A characteristic polynomial for hard-core bosons on two triangles that share a side

The bonds ⟨ij⟩ are 1–2, 1–3, 2–3, 2–4, 3–4. N bosons, at most one to a site, have H = Σ [V nᵢnⱼ − t(bᵢ†bⱼ + bⱼ†bᵢ)]. Enclose the lowest eigenvalue E₀ for
  (a) N = 2; t = 1; V = 8
  (b) N = 2; t = 1; V = 4 on 2–3 and −4 elsewhere
  (c) N = 2; t = 2; V = −1
  (d) N = 2; t = 1; V = 1

Bounds are rounded outwards (lower ones down, upper ones up). Percentages come from the rounded numbers as printed.

(a) No off-diagonal element is positive, so by Perron–Frobenius some ground state is nonnegative and has every symmetry. Up to the site permutations (1 4) and (2 3), the amplitudes (with their weights) are ψ₁ on 1100 (4), ψ₂ on 1001 (1), ψ₃ on 0110 (1). The weight w counts the configurations that share an amplitude. H is symmetric for the squared norm Σ wψ², and ⟨H⟩ = Σ wψ(Hψ)/Σ wψ². On the amplitudes, H acts as
  (Hψ)₁ = 7ψ₁ − ψ₂ − ψ₃
  (Hψ)₂ = −4ψ₁
  (Hψ)₃ = −4ψ₁ + 8ψ₃
The sums of the principal minors, size by size, are 7 + 8 = 15; −4 + 52 = 48; −32. So q(x) = det(x − H) = x³ − 15x² + 48x + 32.

Expand about a whole number just below the spectrum: q(−1 + u) = u³ − 18u² + 81u − 32. The roots u are real because H is Hermitian, and positive because the signs alternate. With cₖ the coefficient of uᵏ, Σ 1/u = −c₁/c₀ and Σ 1/u² = (c₁² − 2c₀c₂)/c₀², and each sum exceeds the term of the lowest root. Σ 1/u = 81/32 gives E₀ ≥ −0.6050 (Newton's step), and Σ 1/u² = (81² − 2·32·18)/32² gives E₀ ≥ −1 + 32/√5409 ≥ −0.5649. The quotient of the sums is a weighted mean of the roots, so E₀ ≤ −1 + 81·32/5409 ≤ −0.5207. The trial state ψ = (2, 12, 1) has Hψ = (1, −8, 0) and ⟨H⟩ = (8 − 96)/(16 + 144 + 1) = −88/161 ≤ −0.5465.

Hence −0.5649 ≤ E₀ ≤ −0.5465, a gap of 3.4% of the trial energy's depth below the best unsymmetrized configuration (at 0). Numerically (uncertified) E₀ ≈ −0.5637, so the upper bound has 93% of the slack.

(b) Now
  (Hψ)₁ = −5ψ₁ − ψ₂ − ψ₃
  (Hψ)₂ = −4ψ₁
  (Hψ)₃ = −4ψ₁ + 4ψ₃
The minors add to −5 + 4 = −1; −4 − 24 = −28; −16. So q(x) = x³ + x² − 28x + 16.

Now q(−7 + u) = u³ − 20u² + 105u − 82. Σ 1/u = 105/82 gives E₀ ≥ −6.2191, and Σ 1/u² = (105² − 2·82·20)/82² gives E₀ ≥ −7 + 82/√7745 ≥ −6.0683. Their quotient gives E₀ ≤ −7 + 105·82/7745 ≤ −5.8883. The trial state ψ = (8, 5, 3) has Hψ = (−48, −32, −20) and ⟨H⟩ = (−1536 − 160 − 60)/(256 + 25 + 9) = −878/145 ≤ −6.0551.

Hence −6.0683 ≤ E₀ ≤ −6.0551, a gap of 0.64% of the trial energy's depth below the best unsymmetrized configuration (at −4). Numerically E₀ ≈ −6.0580, so the lower bound has 78% of the slack.

(c) Now
  (Hψ)₁ = −3ψ₁ − 2ψ₂ − 2ψ₃
  (Hψ)₂ = −8ψ₁
  (Hψ)₃ = −8ψ₁ − ψ₃
The minors add to −3 − 1 = −4; −16 − 13 = −29; 16. So q(x) = x³ + 4x² − 29x − 16.

Now q(−8 + u) = u³ − 20u² + 99u − 40. Σ 1/u = 99/40 gives E₀ ≥ −7.5960, and Σ 1/u² = (99² − 2·40·20)/40² gives E₀ ≥ −8 + 40/√8201 ≥ −7.5584. Their quotient gives E₀ ≤ −8 + 99·40/8201 ≤ −7.5171. The trial state ψ = (4, 4, 5) has Hψ = (−30, −32, −37) and ⟨H⟩ = (−480 − 128 − 185)/(64 + 16 + 25) = −793/105 ≤ −7.5523.

Hence −7.5584 ≤ E₀ ≤ −7.5523, a gap of 0.093% of the trial energy's depth below the best unsymmetrized configuration (at −1). Numerically E₀ ≈ −7.55723, so the upper bound has 81% of the slack.

(d) Now
  (Hψ)₁ = −ψ₂ − ψ₃
  (Hψ)₂ = −4ψ₁
  (Hψ)₃ = −4ψ₁ + ψ₃
The minors add to 1; −4 − 4 = −8; −4. So q(x) = x³ − x² − 8x + 4.

Now q(−3 + u) = u³ − 10u² + 25u − 8. Σ 1/u = 25/8 gives E₀ ≥ −2.6800, and Σ 1/u² = (25² − 2·8·10)/8² gives E₀ ≥ −3 + 8/√465 ≥ −2.6291. Their quotient gives E₀ ≤ −3 + 25·8/465 ≤ −2.5698. The trial state ψ = (6, 9, 7) has Hψ = (−16, −24, −17) and ⟨H⟩ = (−384 − 216 − 119)/(144 + 81 + 49) = −719/274 ≤ −2.6240.

Hence −2.6291 ≤ E₀ ≤ −2.6240, a gap of 0.19% of the trial energy's depth below the best unsymmetrized configuration (at 0). Numerically E₀ ≈ −2.62620, so the lower bound has 57% of the slack.